Free energy of a sixteen-vertex model on the square lattice

Each edge of the infinite square lattice is empty (0) or carries a bond (1). A vertex has Boltzmann weight 3 with one bond; 2 with two bonds in line; 1 with three bonds or four bonds; and is otherwise forbidden. Bound κ = lim Z^(1/N), where Z sums these weights on a rectangle of N vertices, with the outgoing edges free. The free energy per vertex is −kT ln κ.

Bounds are rounded outwards (lower ones down, upper ones up), and the gaps between them come from the printed numbers.

Let λₙ and μₙ be the growth factors of Z per row on an open strip and on a cylinder, with rows of n vertices. Building Z column by column instead uses a matrix S that is symmetric, because the weights are mirror symmetric. Rayleigh's principle for S, with half of a strip as trial vector, gives κ^(n−m) ≥ λₙ/λₘ for even m < n, and tr Sⁿ gives κⁿ ≤ μₙ for even n (Calkin–Wilf).

Each growth factor is the top eigenvalue of a transfer matrix T, in which a row stands for the n edges that lead to the next. Rows equivalent under spatial symmetry form one class. Entry (i, j) sums the weights of all rows of class j that can follow one of class i. Rows that are forbidden, or that nothing can follow, are left out.

With no vertices a row is one free edge, so λ₀ = 2.
Strip of 1, on 0, 1: T = [8 4; 4 5], so λ₁ = (13 + √73)/2 ≈ 10.772.
Strip of 2, on 00, 01, 11: T = [34 28 10; 14 29 11; 10 22 13] has the characteristic factor x³ − 76x² + 1071x − 2754, so λ₂ ≈ 58.496.
Cylinder of 2, joined both ways round, on 00, 01, 11: T = [22 4 10; 2 18 7; 10 14 7] has the characteristic factor x² − 30x − 40, so μ₂ = 15 + √265 ≈ 31.279.
Strip of 3, on 000, 001, 010, 011, 101, 111: T = [140 128 52 64 20 28; 64 103 32 65 31 29; 52 64 73 82 28 25; 32 65 41 74 29 29; 20 62 28 58 44 31; 28 58 25 58 31 34] maps (39, 27, 26, 21, 18, 18) to (12476, 8554, 8330, 6667, 5750, 5696), so 5696/18 ≤ λ₃ ≤ 8330/26. Numerically, λ₃ ≈ 318.45.
Cylinder of 3, on 000, 001, 011, 111: T = [62 120 6 28; 40 47 56 19; 2 56 60 17; 28 57 51 18] maps (43, 29, 21, 27) to (7028, 4772, 3429, 4414), so 3429/21 ≤ μ₃ ≤ 4772/29. Numerically, μ₃ ≈ 163.85.
Strip of 4, on 0000, 0001, 0010, 0011, 0101, 0110, 0111, 1001, 1011, 1111: T = [586 508 460 308 164 106 172 130 76 82; 254 467 236 211 157 86 173 161 116 83; 230 236 423 267 207 139 190 38 147 67; 154 211 267 297 156 83 164 49 162 77; 82 157 207 156 252 107 182 67 177 71; 106 172 278 166 214 185 218 82 134 65; 86 173 190 164 182 109 193 83 148 76; 130 322 76 98 134 82 166 205 160 85; 38 116 147 162 177 67 148 80 198 82; 82 166 134 154 142 65 152 85 164 89] maps (52, 36, 35, 28, 24, 27, 23, 25, 19, 20) to (90572, 62146, 60911, 48865, 41110, 47123, 40099, 42869, 32696, 34922), so 41110/24 ≤ λ₄ ≤ 34922/20. Numerically, λ₄ ≈ 1734.9.
Cylinder of 4, on 0000, 0001, 0011, 0101, 0111, 1111: T = [322 392 376 116 8 82; 98 404 186 63 166 55; 94 186 229 64 190 47; 58 126 128 164 210 43; 2 166 190 105 195 44; 82 220 188 86 176 47] maps (34, 23, 18, 15, 14, 18) to (30060, 20231, 16062, 13348, 12403, 15832), so 15832/18 ≤ μ₄ ≤ 16062/18. Numerically, μ₄ ≈ 884.74.

Each eigenvalue lies between a Rayleigh quotient and the largest ratio (Tv)ᵢ/vᵢ of a positive vector (Collatz–Wielandt), and what follows uses those enclosures unrounded, or the exact values. The table skips some odd n, takes the best m, and gives the least gap so far in ln κ over the estimated entropy, Δ ≈ 0.840 per vertex.
n | m | κ ≥ | κ ≤ | gap/Δ | time
1 | 0 | 5.3860 | – | – | <0.01 s
2 | 0 | 5.4081 | 5.5928 | 4.0% | <0.01 s
3 | 2 | 5.4439 | – | 3.2% | <0.01 s
4 | 2 | 5.4459 | 5.4539 | 0.17% | <0.01 s
5 | 4 | 5.4491 | – | 0.10% | <0.01 s
6 | 4 | 5.44932 | 5.44984 | 0.011% | <0.01 s
8 | 6 | 5.449616 | 5.449655 | 0.00085% | <0.01 s
10 | 8 | 5.4496422 | 5.4496453 | 6.8×10⁻⁵% | 0.01 s
12 | 10 | 5.44964440 | 5.44964466 | 5.7×10⁻⁶% | 0.05 s
14 | 12 | 5.449644595 | 5.449644616 | 4.6×10⁻⁷% | 0.2 s

Altogether 1.6955503946 ≤ ln κ ≤ 1.6955503985. With all weights raised to the powers 1 ∓ 0.0002, μ₁₄ gives κ ≤ 5.448712127 and κ ≤ 5.450577321. As ln κ is convex in that power, chords to κ ≥ 5.449644595 bound its slope, the mean log weight per vertex: 0.855604 ≤ ⟨ln w⟩ ≤ 0.855695. So the entropy has 0.839855 ≤ ln κ − ⟨ln w⟩ ≤ 0.839947.